Superlattice of three kinds of layer, with ε₁, ε₂, ε₃, ε₄, ε₅ and ε₆

An infinite stack has layers of kinds A, B and C. A bracket is 1 if the layers that end at i match it, forwards or backwards, and 0 otherwise, where a dot matches any layer. The energy is the sum over i of w = ε₁[C] + ε₂[AB] + ε₃[AC] + ε₄[BC] + ε₅[A.B] + ε₆[C.C]. Bound the least energy per layer, E₀, over all sequences, for (ε₁, ε₂, ε₃, ε₄, ε₅, ε₆) = (2, 2, −2, −3, −2, −1), (5, 3, 2, −5, 2, 2) and (2, 3, −2, −1, −2, 2).

A sequence is a walk v → v′ on 9 states, the last two symbols, and w(x) is the cost of appending x. For any function u, u(v′) − u(v) telescopes, so E₀ ≥ min [w + u(v′) − u(v)] over all steps. Any cycle's mean cost is an upper bound, and the best u reaches the minimum mean cycle.

For (2, 2, −2, −3, −2, −1), no step is cheaper than appending B to AC, so E₀ ≥ −3 − 2 = −5. Howard's policy iteration chooses one step p from each state, at first the cheapest. It keeps the best cycle, reroutes the states that miss it, and solves u(v) = w − (cycle mean) + u(v′) along p. The next round takes the steps of least w + u(v′). The table gives each round's p, after rerouting, and its u.

v | w(A) | w(B) | w(C) | p₁ | u₁ | p₂ | u₂
AA | 0 | 0 | 0 | C | 3 | C | 3
AB | 2 | −2 | −1 | B | 4 | C | 3
AC | −2 | −5 | 2 | B | 0 | B | 0
BA | −2 | 2 | 0 | A | 4 | C | 3
BB | 0 | 0 | −1 | C | 3 | C | 3
BC | −4 | −3 | 2 | A | 1 | A | 1
CA | 0 | 2 | −1 | C | 2 | C | 2
CB | 2 | 0 | −2 | C | 2 | C | 2
CC | −2 | −3 | 1 | B | 2 | B | 2

Gaps are relative to the full range of the energy per layer, from the minimum to the maximum mean cycle, 5.
Round 1: repeating (BCAC) gives E₀ ≤ −3. A worst step, AB → BC, gives E₀ ≥ −1 + 1 − 4 = −4, a gap of 20%.
Round 2: repeating (BCAC) gives E₀ ≤ −3. Take u = u₂. Then no excess Δ = w + u(v′) − u(v) + 3 is negative:

v | u | Δ(A) | Δ(B) | Δ(C)
AA | 3 | 3 | 3 | 0
AB | 3 | 5 | 1 | 0
AC | 0 | 3 | 0 | 7
BA | 3 | 1 | 5 | 0
BB | 3 | 3 | 3 | 0
BC | 1 | 0 | 1 | 6
CA | 2 | 4 | 6 | 0
CB | 2 | 6 | 4 | 0
CC | 2 | 1 | 0 | 4

Δ vanishes along BC → CA → AC → CB → BC, which repeats (ACBC), so E₀ = (ε₁ + ε₃ + ε₄ + ε₅ + ε₆)/2 = −3. No other cycle ties. A cheapest fault, …(ACBC) BC (ACBC)…, pays 1 on BC → CB. Now vary ε₃ alone. As E₀ is concave, certificates at the crossings and limits (not shown) prove the whole table.

a ground state | E₀ | range
(AC) | (1 + 2ε₃)/2 | ε₃ ≤ −5
(ACBC) | (ε₃ − 4)/2 | −5 ≤ ε₃ ≤ −1
(BC) | −5/2 | ε₃ ≥ −1

For (5, 3, 2, −5, 2, 2), no step is cheaper than appending B to BC, so E₀ ≥ −5.

v | w(A) | w(B) | w(C) | p₁ | u₁ | p₂ | u₂
AA | 0 | 5 | 7 | A | 0 | B | 20/3
AB | 3 | 2 | 0 | C | 4 | C | 0
AC | 2 | −3 | 5 | A | 2 | B | 1/3
BA | 2 | 3 | 7 | A | 2 | B | 14/3
BB | 5 | 0 | 0 | C | 4 | C | 0
BC | 4 | −5 | 5 | A | 4 | B | −5/3
CA | 0 | 3 | 9 | A | 0 | B | 14/3
CB | 3 | 0 | 2 | B | 4 | B | 5/3
CC | 2 | −5 | 7 | A | 2 | B | −5/3

Gaps are relative to the full range, 26/3.
Round 1: repeating (A) gives E₀ ≤ 0. The worst step, BC → CB, gives E₀ ≥ −5 + 4 − 4 = −5, a gap of 58%.
Round 2: repeating (CBB) gives E₀ ≤ −5/3. Take u = u₂. Then no excess Δ = w + u(v′) − u(v) + 5/3 is negative:

v | u | Δ(A) | Δ(B) | Δ(C)
AA | 20/3 | 5/3 | 0 | 7/3
AB | 0 | 28/3 | 11/3 | 0
AC | 1/3 | 8 | 0 | 14/3
BA | 14/3 | 17/3 | 0 | 13/3
BB | 0 | 34/3 | 5/3 | 0
BC | −5/3 | 12 | 0 | 20/3
CA | 14/3 | 11/3 | 0 | 19/3
CB | 5/3 | 23/3 | 0 | 1/3
CC | −5/3 | 10 | 0 | 26/3

Δ vanishes along BC → CB → BB → BC, which repeats (BBC), so E₀ = (ε₁ + 2ε₄)/3 = −5/3. No other cycle ties. A cheapest fault, …(BBC) BC (BBC)…, pays 1/3 on CB → BC. Now vary ε₃ alone.

a ground state | E₀ | range
(AC) | (7 + 2ε₃)/2 | ε₃ ≤ −11/2
(AAC) | (5 + 2ε₃)/3 | −11/2 ≤ ε₃ ≤ −5
(BBC) | −5/3 | ε₃ ≥ −5

For (2, 3, −2, −1, −2, 2), no step is cheaper than appending A to BC, so E₀ ≥ −2 − 2 = −4.

v | w(A) | w(B) | w(C) | p₁ | u₁ | p₂ | u₂ | p₃ | u₃
AA | 0 | 1 | 0 | A | 0 | C | 4/5 | C | 0
AB | 3 | −2 | 1 | C | −3 | B | 1/5 | B | −1
AC | −2 | −3 | 2 | B | −6 | B | 0 | B | −1
BA | −2 | 3 | 0 | A | −2 | C | 4/5 | A | −1
BB | 1 | 0 | 1 | C | −3 | C | 7/5 | C | 0
BC | −4 | −1 | 2 | A | −4 | A | −2/5 | A | −2
CA | 0 | 3 | 2 | A | 0 | C | 14/5 | A | 1
CB | 3 | 0 | 3 | B | −3 | B | 11/5 | B | 1
CC | −2 | −1 | 4 | A | −2 | B | 2 | A | 0

Gaps are relative to the full range, 5.
Round 1: repeating (A) gives E₀ ≤ 0. The worst step, AA → AC, gives E₀ ≥ −6, a gap of 120%.
Round 2: repeating (BBCAC) gives E₀ ≤ −4/5. A worst step, BA → AA, gives E₀ ≥ −2 + 4/5 − 4/5 = −2, a gap of 24%.
Round 3: repeating (CBBCAA) gives E₀ ≤ −1. Take u = u₃. Then no excess Δ = w + u(v′) − u(v) + 1 is negative:

v | u | Δ(A) | Δ(B) | Δ(C)
AA | 0 | 1 | 1 | 0
AB | −1 | 4 | 0 | 1
AC | −1 | 1 | 0 | 4
BA | −1 | 0 | 4 | 1
BB | 0 | 1 | 1 | 0
BC | −2 | 0 | 3 | 5
CA | 1 | 0 | 2 | 1
CB | 1 | 2 | 0 | 1
CC | 0 | 0 | 1 | 5

Δ vanishes along BC → CA → AA → AC → CB → BB → BC, which repeats (AACBBC), so E₀ = (ε₁ + ε₃ + ε₄ + ε₅)/3 = −1. No other cycle ties. A cheapest fault, …(AACBBC) AABBC (AACBBC)…, pays 1 on AA → AB. Now vary ε₃ alone.

a ground state | E₀ | range
(AC) | 2 + ε₃ | ε₃ ≤ −4
(AAC) | (2 + 2ε₃)/3 | −4 ≤ ε₃ ≤ −3
(AACBBC) | (ε₃ − 1)/3 | −3 ≤ ε₃ ≤ −1/2
(AABB) | −1/2 | ε₃ ≥ −1/2